Temple's inequality for hard-core bosons on a ring of seven sites

The bonds ⟨ij⟩ are 1–2, 1–7, 2–3, 3–4, 4–5, 5–6, 6–7. N bosons, at most one to a site, have H = Σ [V nᵢnⱼ − t(bᵢ†bⱼ + bⱼ†bᵢ)]. Enclose the lowest eigenvalue E₀ for
  (a) N = 3; t = 1; V = 6
  (b) N = 3; t = 3; V = 8
  (c) N = 3; t = 1; V = −1

Bounds on energies and overlaps are rounded outwards (lower ones down, upper ones up). Percentages come from the rounded numbers as printed.

(a) No off-diagonal element is positive, so by Perron–Frobenius some ground state is nonnegative and has every symmetry. Up to the site permutations (1 2 3 4 5 6 7) and (1 2)(3 7)(4 6), the amplitudes (with their weights) are ψ₁ on 1110000 (7), ψ₂ on 1101000 (14), ψ₃ on 1100100 (7), ψ₄ on 1010100 (7). The weight w counts the configurations that share an amplitude. H is symmetric for the squared norm Σ wψ², and ⟨H⟩ = Σ wψ(Hψ)/Σ wψ². On the amplitudes, H acts as
  (Hψ)₁ = 12ψ₁ − 2ψ₂
  (Hψ)₂ = −ψ₁ + 5ψ₂ − ψ₃ − ψ₄
  (Hψ)₃ = −2ψ₂ + 6ψ₃ − 2ψ₄
  (Hψ)₄ = −2ψ₂ − 2ψ₃ − 2ψ₄

Delete row and column 4. What is left maps (1, 4, 4) to (4, 15, 16), so none of its levels is below the smallest entry-by-entry ratio of the second vector to the first (Barta). By interlacing, the second level of these equations is at least β = 15/4. Then ⟨(H − E₀)(H − β)⟩ ≥ 0 gives E₀ ≥ ⟨H⟩ − σ²/(β − ⟨H⟩), for a state of variance σ² with ⟨H⟩ < β (Temple), while E₀ ≤ ⟨H⟩.

ψ = (0, 1, 1, 4) has Hψ = (−2, 0, −4, −12), and
  ⟨ψ|ψ⟩ = 14 + 7 + 112 = 133
  ⟨ψ|Hψ⟩ = −28 − 336 = −364
  ⟨Hψ|Hψ⟩ = 28 + 112 + 1008 = 1148
So ⟨H⟩ = −364/133 = −52/19 ≤ −2.7368 and σ² = 1148/133 − (364/133)² ≈ 1.1413. In terms of the three sums, Temple's bound is (β⟨ψ|Hψ⟩ − ⟨Hψ|Hψ⟩)/(β⟨ψ|ψ⟩ − ⟨ψ|Hψ⟩), so E₀ ≥ [(15/4)·(−364) − 1148]/[(15/4)·133 + 364] = −1436/493 ≥ −2.9128.

ψ = (0, 2, 3, 12) has Hψ = (−4, −5, −10, −34), and
  ⟨ψ|ψ⟩ = 56 + 63 + 1008 = 1127
  ⟨ψ|Hψ⟩ = −140 − 210 − 2856 = −3206
  ⟨Hψ|Hψ⟩ = 112 + 350 + 700 + 8092 = 9254
So ⟨H⟩ = −3206/1127 = −458/161 ≤ −2.8447 and σ² = 9254/1127 − (3206/1127)² ≈ 0.1187. Then E₀ ≥ [(15/4)·(−3206) − 9254]/[(15/4)·1127 + 3206] ≥ −2.8628. This state's squared overlap with the ground state is at least (β − ⟨H⟩)/(β − E₀) (Eckart), and so by the lower bound at least 0.997.

Hence −2.8628 ≤ E₀ ≤ −2.8447, a gap of 0.64% of the trial energy's depth below the best unsymmetrized configuration (at 0). Numerically (uncertified) E₀ ≈ −2.8530, so the lower bound has 54% of the slack.

(b) Now
  (Hψ)₁ = 16ψ₁ − 6ψ₂
  (Hψ)₂ = −3ψ₁ + 5ψ₂ − 3ψ₃ − 3ψ₄
  (Hψ)₃ = −6ψ₂ + 8ψ₃ − 6ψ₄
  (Hψ)₄ = −6ψ₂ − 6ψ₃ − 6ψ₄

Delete row and column 4. What is left maps (2, 5, 5) to (2, 4, 10), so β = 4/5.

ψ = (0, 1, 2, 4) has Hψ = (−6, −13, −14, −42), and
  ⟨ψ|ψ⟩ = 14 + 28 + 112 = 154
  ⟨ψ|Hψ⟩ = −182 − 196 − 1176 = −1554
  ⟨Hψ|Hψ⟩ = 252 + 2366 + 1372 + 12348 = 16338
So ⟨H⟩ = −1554/154 = −111/11 ≤ −10.0909 and σ² = 16338/154 − (1554/154)² ≈ 4.2645. Then E₀ ≥ [(4/5)·(−1554) − 16338]/[(4/5)·154 + 1554] = −6279/599 ≥ −10.4825.

ψ = (1, 4, 6, 14) has Hψ = (−8, −43, −60, −144), and
  ⟨ψ|ψ⟩ = 7 + 224 + 252 + 1372 = 1855
  ⟨ψ|Hψ⟩ = −56 − 2408 − 2520 − 14112 = −19096
  ⟨Hψ|Hψ⟩ = 448 + 25886 + 25200 + 145152 = 196686
So ⟨H⟩ = −19096/1855 = −2728/265 ≤ −10.2943 and σ² = 196686/1855 − (19096/1855)² ≈ 0.0568. Then E₀ ≥ [(4/5)·(−19096) − 196686]/[(4/5)·1855 + 19096] ≥ −10.2995. This state's squared overlap with the ground state is at least 0.999.

Hence −10.2995 ≤ E₀ ≤ −10.2943, a gap of 0.051% of the trial energy's depth below the best unsymmetrized configuration (at 0). Numerically E₀ ≈ −10.29663, so the lower bound has 55% of the slack.

(c) Now
  (Hψ)₁ = −2ψ₁ − 2ψ₂
  (Hψ)₂ = −ψ₁ − 2ψ₂ − ψ₃ − ψ₄
  (Hψ)₃ = −2ψ₂ − ψ₃ − 2ψ₄
  (Hψ)₄ = −2ψ₂ − 2ψ₃ − 2ψ₄

Delete row and column 2. What is left maps (1, 4, 5) to (−2, −14, −18), so β = −18/5.

ψ = (2, 3, 3, 4) has Hψ = (−10, −15, −17, −20), and
  ⟨ψ|ψ⟩ = 28 + 126 + 63 + 112 = 329
  ⟨ψ|Hψ⟩ = −140 − 630 − 357 − 560 = −1687
  ⟨Hψ|Hψ⟩ = 700 + 3150 + 2023 + 2800 = 8673
So ⟨H⟩ = −1687/329 = −241/47 ≤ −5.1276 and σ² = 8673/329 − (1687/329)² ≈ 0.0688. Then E₀ ≥ [−(18/5)·(−1687) − 8673]/[−(18/5)·329 + 1687] = −1857/359 ≥ −5.1728.

ψ = (5, 8, 9, 11) has Hψ = (−26, −41, −47, −56), and
  ⟨ψ|ψ⟩ = 175 + 896 + 567 + 847 = 2485
  ⟨ψ|Hψ⟩ = −910 − 4592 − 2961 − 4312 = −12775
  ⟨Hψ|Hψ⟩ = 4732 + 23534 + 15463 + 21952 = 65681
So ⟨H⟩ = −12775/2485 = −365/71 ≤ −5.1408 and σ² = 65681/2485 − (12775/2485)² ≈ 0.0027. Then E₀ ≥ [−(18/5)·(−12775) − 65681]/[−(18/5)·2485 + 12775] = −2813/547 ≥ −5.1426. This state's squared overlap with the ground state is at least 0.998.

Hence −5.1426 ≤ E₀ ≤ −5.1408, a gap of 0.057% of the trial energy's depth below the best unsymmetrized configuration (at −2). Numerically E₀ ≈ −5.14134, so the lower bound has 70% of the slack.